Effective mass along ∇z from the ground state's density, in a hexagonal lattice with space group P6/mmm

In the infinite continuum, H = −∇² + (∇²√ρ)/√ρ has ground state √ρ, where

ρ = 1 + 0.25 C₁ − 0.1 C₂
C₁ = cos z
C₂ = [cos x + cos y + cos(x − y)] cos 2z

The coordinates are the phases of the reciprocal basis vectors, in which ∇² = ∂x² + ∂x∂y + ∂y² + 0.5∂z². For small k along ∇z the lowest band is φ|k|². Bound φ = m/m*, which is also a mean-field condensate's superfluid fraction at this density.

Bounds are rounded outwards (lower ones down, upper ones up). Percentages come from the printed numbers.

For periodic u, the state √ρ exp(iκ(z + u)) has energy κ²J, where J = ⟨ρ|∇(z + u)|²⟩ is a mean over the cell. The best u is exact to order κ², so φ = min J/0.5. Subdivision and a term-by-term estimate prove 0.45 ≤ ρ ≤ 1.41, so φ ≥ 0.45. By Cauchy–Schwarz, any conserved current also gives a lower bound. A uniform one gives φ ≥ 1/⟨1/ρ⟩ ≥ 0.95, and straight streamlines (Leggett) the mean of each line's harmonic mean, φ ≥ 0.95. At fixed z, ρ averages to 1 + 0.25 cos z, so the best u(z) gives the harmonic mean of that, φ ≤ 0.969.

Any u has a residual r = ∇·ρ∇(z + u), and correcting it would lower J by exactly ⟨r (−∇·ρ∇)⁻¹ r⟩. Replacing ρ there by its extremes puts the minimum between J − R/0.45 and J − R/1.41, where R = ⟨r (−∇²)⁻¹ r⟩. These nine waves are needed, with −∇²f = tf:

wave | t | mean square
f₁ = sin z | 0.5 | 1/2
f₂ = [cos x + cos y + cos(x − y)] sin 2z | 3 | 3/4
f₃ = [cos x + cos y + cos(x − y)] sin z | 1.5 | 3/4
f₄ = sin 2z | 2 | 1/2
f₅ = [cos x + cos y + cos(x − y)] sin 3z | 5.5 | 3/4
f₆ = sin 4z | 8 | 1/2
f₇ = [cos x + cos y + cos(x − y)] sin 4z | 9 | 3/4
f₈ = [cos(2x − y) + cos(x − 2y) + cos(x + y)] sin 4z | 11 | 3/4
f₉ = [cos 2x + cos 2y + cos(2x − 2y)] sin 4z | 12 | 3/4

∇z·∇C₁ = −0.5 f₁ and ∇z·∇C₂ = −f₂. So u = 0 has r = −0.125 f₁ + 0.1 f₂ and R = 0.125²×(1/2)/0.5 + 0.1²×(3/4)/3 ≈ 0.01813, giving 0.919 ≤ φ ≤ 0.975, which gains nothing from below. Next vary u in f₁ and f₂.

−∇·(C₁∇f₁) = (1/2) f₄
−∇·(C₂∇f₁) = (1/4) f₃ + (3/4) f₅
−∇·(C₁∇f₂) = f₃ + 2 f₅
−∇·(C₂∇f₂) = 3 f₆ + (9/4) f₇ + (11/4) f₈ + (3/2) f₉

With coefficients c₁ and c₂, J = 0.5 + 0.125 c₁ − 0.15 c₂ + 0.25 c₁² + 2.25 c₂². Near its minimum, u = −0.25 f₁ + 0.03 f₂ has J ≈ 0.48190 and
r = 0.01 f₂ − 0.01375 f₃ + 0.03125 f₄ − 0.03375 f₅ + 0.009 f₆ + 0.00675 f₇ + 0.00825 f₈ + 0.0045 f₉.
Then R ≈ 0.000534 (its largest parts being 46% from f₄, 29% from f₅ and 18% from f₃), so 0.9614 ≤ φ ≤ 0.9631. The best u has the symmetry of ∇z·∇ρ, and all such waves up to a cutoff give:

symmetrized waves in u | J/0.5 ≤ | φ ≥ | φ ≤ | width/(1 − φ) | time
4 with t ≤ 3 | 0.96304 | 0.96206 | 0.96273 | 1.8% | 1 ms
9 with t ≤ 5.5 | 0.96264 | 0.96244 | 0.96258 | 0.37% | 0.9 ms
20 with t ≤ 11.5 | 0.962555 | 0.962520 | 0.962544 | 0.064% | 1 ms
45 with t ≤ 21 | 0.9625366 | 0.9625349 | 0.9625361 | 0.0032% | 1 ms

So 1.0389220 ≤ m*/m ≤ 1.0389234. Second order in ρ − 1 gives 1 − 0.01813/0.5, which is provably too high, by about 3.2% of 1 − φ. Along ∇x, φ lies in [0.9987, 0.9988], so that direction is lighter.

Changing the modulation gives:

ρ | second order | certified φ
1 + 0.125 C₁ − 0.05 C₂ | 0.9909 | [0.9908, 0.9909]
1 − 0.1 C₂ | 0.9950 | [0.9949, 0.9950]
1 + 0.25 C₁ | 0.9688 | [0.9682, 0.9683]